Ground-state bootstrap of a pair of double wells

On the whole of ℝ², with ħ = 1, H = ½(p_x² + p_y²) + V and
  V = −2(x² + y²) + (x⁴ + y⁴) + 2xy + 0.25(x + y).
Bound the ground energy E₀ on both sides.

Bounds, including derived ones, are rounded outwards (lower ones down, upper ones up). Widths and growth factors come from the printed numbers, and keep two significant digits.

Expanded, V = x⁴ + y⁴ − 2x² + 2xy − 2y² + 0.25x + 0.25y. The ground state is invariant under (x, y) → (y, x). The partial derivatives of V are
  V_x = 4x³ − 4x + 2y + 0.25
  V_y = 4y³ + 2x − 4y + 0.25
Stationarity, ⟨[H, O]⟩ = 0, gives
  O = xp_x: ⟨p_x²⟩ = 4⟨x⁴⟩ − 4⟨x²⟩ + 2⟨xy⟩ + 0.25⟨x⟩
  O = p_x: 4⟨x³⟩ − 4⟨x⟩ + 2⟨y⟩ + 0.25 = 0
So E₀ = ⟨ε⟩, with ε = 3x⁴ + 3y⁴ − 4x² + 4xy − 4y² + 0.375x + 0.375y.

Every state has ⟨O†O⟩ ≥ 0, and the ground state also has ⟨O†[H, O]⟩ ≥ 0, as O cannot lower its energy. For O = ∂_x + W, with a polynomial W, these are ⟨P⟩ ≥ 0 and ⟨N⟩ ≥ 0, where
  P = xV_x + W² − W_x, N = ½V_xx − 2WV_x + 0.5|∇W|², and likewise in the other variables.

From below:
  O = ∂_x + 0.1 + 1.1x + 0.9y − 0.2x² + 0.1y²: P₁ = 4.04x⁴ − 0.04x²y² + 0.01y⁴ − 0.44x³ − 0.36x²y + 0.22xy² + 0.18y³ − 2.83x² + 3.98xy + 0.83y² + 0.87x + 0.18y − 1.09
  O = ∂_y + 0.1 + 0.9x + 1.1y + 0.1x² − 0.2y²: P₂ = 0.01x⁴ − 0.04x²y² + 4.04y⁴ + 0.18x³ + 0.22x²y − 0.36xy² − 0.44y³ + 0.83x² + 3.98xy − 2.83y² + 0.18x + 0.87y − 1.09
  ε − 0.5P₁ − 0.5P₂ = 0.975x⁴ + 0.04x²y² + 0.975y⁴ + 0.13x³ + 0.07x²y + 0.07xy² + 0.13y³ − 3x² + 0.02xy − 3y² − 0.15x − 0.15y + 1.09
This equals −3.9 + vᵀGv, where the positive pivots of G's Gaussian elimination show that it is a sum of squares:
  v = (y², x², y, x, 1), G = [0.975, 0.02, 0.065, 0.035, −1.53; 0.02, 0.975, 0.035, 0.065, −1.53; 0.065, 0.035, 0.06, 0.01, −0.075; 0.035, 0.065, 0.01, 0.06, −0.075; −1.53, −1.53, −0.075, −0.075, 4.99], pivots ≈ 0.98, 0.97, 0.055, 0.054, 0.078
Hence E₀ ≥ −3.9.

From above:
  O = ∂_x + 1.9x + 0.3y: N₃ = −15.2x⁴ − 2.4x³y + 21.2x² − 5.2xy − 1.2y² − 0.95x − 0.15y − 0.15
  O = ∂_y + 0.3x + 1.9y: N₄ = −2.4xy³ − 15.2y⁴ − 1.2x² − 5.2xy + 21.2y² − 0.15x − 0.95y − 0.15
  −ε − 0.24N₃ − 0.24N₄ + 0.12V_x + 0.12V_y = 0.648x⁴ + 0.576x³y + 0.576xy³ + 0.648y⁴ + 0.48x³ + 0.48y³ − 0.8x² − 1.504xy − 0.8y² − 0.351x − 0.351y + 0.132
This equals −1.05 + vᵀGv:
  v = (y², xy, x², y, x, 1), G = [0.648, 0.288, −0.22, 0.24, −0.1, −0.48; 0.288, 0.44, 0.288, 0.1, 0.096, −0.67; −0.22, 0.288, 0.648, −0.096, 0.24, −0.48; 0.24, 0.1, −0.096, 0.16, −0.082, −0.1755; −0.1, 0.096, 0.24, −0.082, 0.16, −0.1755; −0.48, −0.67, −0.48, −0.1755, −0.1755, 1.182], pivots ≈ 0.65, 0.31, 0.096, 0.071, 0.048, 0.079
Hence E₀ ≤ 1.05.

Give weight 1 to x and y and weight 2 to each momentum. Both conditions, for all O up to a total weight, and stationarity, for products of two such O, form a semidefinite program in the moments. Its least and greatest ⟨H⟩ bound E₀, and its duals are checked exactly. The width between the bounds is relative to the zero-point energy, E₀ − min V ≈ 3.33.

constraints | free moments | lower | upper | width | seconds
⟨V⟩ with position moments only | 8 | −4.5040 | none | — | 0.02
weight 2, without ⟨O†[H, O]⟩ ≥ 0 | 7 | −3.46 | none | — | 0.02
weight 2 (8 operators) | 10 | −3.46 | 0.73 | 1.3 | 0.03
weight 3 (16 operators) | 20 | −1.35 | −0.17 | 0.35 | 0.06
weight 4 (30 operators) | 30 | −1.186 | −0.96 | 0.068 | 0.2
weight 5 (50 operators) | 48 | −1.17509 | −1.132 | 0.013 | 0.7
weight 6 (80 operators) | 65 | −1.174632 | −1.1698 | 0.0015 | 2
weight 7 (120 operators) | 93 | −1.17462026 | −1.1746176 | 8.0×10⁻⁷ | 11
weight 8 (175 operators) | 119 | −1.17462019 | −1.17462018 | 3.0×10⁻⁹ | 45

Trial states give E₀ ≤ −1.101 (Hartree product) and E₀ ≤ −1.17462017 (44 oscillator states a variable). The bootstrap's upper bound passes the first at weight 5.

With constraints left out at weight 6, each bound's distance from the opposite end of the best interval, [−1.17462019, −1.17462018], grows by the factor in brackets:

restriction | lower | upper
momenta appear in no product | −1.47 (×25000) | 0.09 (×260)
no product of two momenta | −1.17535 (×62) | −1.06 (×24)
no O above weight 2 mixes variables | −1.1821 (×630) | −0.92 (×53)
⟨O†O⟩ only without momenta | −1.174652 (×2.7) | −1.142 (×6.8)
⟨O†[H, O]⟩ ≥ 0 only to weight 5, stationarity kept | −1.17509 (×40) | −1.132 (×8.8)

The same constraints bound other means. The further columns are uncertified.

mean of | certified at weight 6 | a loose optimum at weight 2, without ⟨O†[H, O]⟩ ≥ 0 | Hartree product state
x | [−0.03264, −0.03221] | −0.016 | −1.02
x² | [1.1002, 1.1061] | 1.51 | 1.21
xy | [−0.9297, −0.9226] | −1.26 | −0.98
x⁴ | [1.890, 1.904] | 2.27 | 2.15
p_x² | [1.307, 1.323] | 0.55 | 1.54

The covariance of x and y is in [−0.9308, −0.9236], so they are anticorrelated. The variance of x is at least 1.099, so the dipole sum rule makes its polarizability at least 4 × 1.099² ≥ 4.831. The harmonic approximation min V + ½Σω, with min V ≈ −4.504 and ω ≈ 3.46, 4.01, gives −0.769, which is provably too high.